Testing the pair occupations of four fermion modes

Let pᵢ = ⟨nᵢ⟩ and pᵢⱼ = ⟨nᵢnⱼ⟩, in percent. Does any state, with any mixture of particle numbers, have these values?
  (a) p₁ = 30, p₂ = 60, p₃ = 45, p₄ = 40, p₁₂ = 15, p₁₃ = 5, p₁₄ = 30, p₂₃ = 30, p₂₄ = 25, p₃₄ = 25
  (b) p₁ = 65, p₂ = 50, p₃ = 80, p₄ = 50, p₁₂ = 25, p₁₃ = 50, p₁₄ = 30, p₂₃ = 30, p₂₄ = 10, p₃₄ = 40
  (c) p₁ = 34, p₂ = 48, p₃ = 48, p₄ = 36, p₁₂ = 0, p₁₃ = 22, p₁₄ = 22, p₂₃ = 16, p₂₄ = 14, p₃₄ = 22
  (d) p₁ = 54, p₂ = 40, p₃ = 64, p₄ = 66, p₁₂ = 32, p₁₃ = 30, p₁₄ = 32, p₂₃ = 32, p₂₄ = 34, p₃₄ = 38

(a) A two-body density matrix must obey the N-representability conditions D, G and Q. Their diagonal parts say that a pair's four outcomes have nonnegative probabilities, pᵢⱼ, pᵢ − pᵢⱼ, pⱼ − pᵢⱼ and 100 − pᵢ − pⱼ + pᵢⱼ:
modes | both | first only | second only | neither
1 2 | 15 | 15 | 45 | 25
1 3 | 5 | 25 | 40 | 30
1 4 | 30 | 0 | 10 | 60
2 3 | 30 | 30 | 15 | 25
2 4 | 25 | 35 | 15 | 25
3 4 | 25 | 20 | 15 | 40
For three modes, the unknown ⟨nᵢnⱼnₖ⟩ cancels between opposite outcomes. All three agree with probability 100 − pᵢ − pⱼ − pₖ + pᵢⱼ + pᵢₖ + pⱼₖ (the T1 condition), and i alone differs with pᵢ − pᵢⱼ − pᵢₖ + pⱼₖ (T2):
modes | agree | each alone differs
1 2 3 | 15 | 40, 20, 25
1 2 4 | 40 | 10, 50, 0
1 3 4 | 45 | 20, 45, −10
2 3 4 | 35 | 30, 15, 20

The negative entry for modes 1, 3 and 4 rules them out. In another form, X = n₁ + n₃ − n₄ is a whole number, so X(X − 1)/2 ≥ 0. As n² = n, its mean in percent would be
  p₄ + p₁₃ − p₁₄ − p₃₄ = 40 + 5 − 30 − 25 = −10,
so no state has these values.

(b) For pairs:
modes | both | first only | second only | neither
1 2 | 25 | 40 | 25 | 10
1 3 | 50 | 15 | 30 | 5
1 4 | 30 | 35 | 20 | 15
2 3 | 30 | 20 | 50 | 0
2 4 | 10 | 40 | 40 | 10
3 4 | 40 | 40 | 10 | 10
For triples:
modes | agree | each alone differs
1 2 3 | 10 | 20, 45, 25
1 2 4 | 0 | 20, 45, 35
1 3 4 | 25 | 25, 20, 30
2 3 4 | 0 | 50, 20, 30

All pass. But X = n₁ + n₂ + n₃ + n₄ − 2 is a whole number, so X(X − 1)/2 ≥ 0. Its mean in percent would be
  300 − 2p₁ − 2p₂ − 2p₃ − 2p₄ + p₁₂ + p₁₃ + p₁₄ + p₂₃ + p₂₄ + p₃₄ = 300 − 130 − 100 − 160 − 100 + 25 + 50 + 30 + 30 + 10 + 40 = −5,
so no state has these values.

(c) For pairs:
modes | both | first only | second only | neither
1 2 | 0 | 34 | 48 | 18
1 3 | 22 | 12 | 26 | 40
1 4 | 22 | 12 | 14 | 52
2 3 | 16 | 32 | 32 | 20
2 4 | 14 | 34 | 22 | 30
3 4 | 22 | 26 | 14 | 38
For triples:
modes | agree | each alone differs
1 2 3 | 8 | 28, 54, 10
1 2 4 | 18 | 26, 56, 0
1 3 4 | 48 | 12, 26, 14
2 3 4 | 20 | 40, 24, 16

All pass, and a mixture of occupations has these values: 8% 0000, 10% 0010, 18% 0100, 14% 0101, 16% 0110, 12% 1000, 22% 1011.

(d) For pairs:
modes | both | first only | second only | neither
1 2 | 32 | 22 | 8 | 38
1 3 | 30 | 24 | 34 | 12
1 4 | 32 | 22 | 34 | 12
2 3 | 32 | 8 | 32 | 28
2 4 | 34 | 6 | 32 | 28
3 4 | 38 | 26 | 28 | 8
For triples:
modes | agree | each alone differs
1 2 3 | 36 | 24, 6, 34
1 2 4 | 38 | 24, 6, 32
1 3 4 | 16 | 30, 28, 26
2 3 4 | 34 | 12, 28, 26

All pass. But X = n₁ − n₂ + n₃ + n₄ − 1 is a whole number, so X(X − 1)/2 ≥ 0. Its mean in percent would be
  100 − p₁ + 2p₂ − p₃ − p₄ − p₁₂ + p₁₃ + p₁₄ − p₂₃ − p₂₄ + p₃₄ = 100 − 54 + 80 − 64 − 66 − 32 + 30 + 32 − 32 − 34 + 38 = −2,
so no state has these values.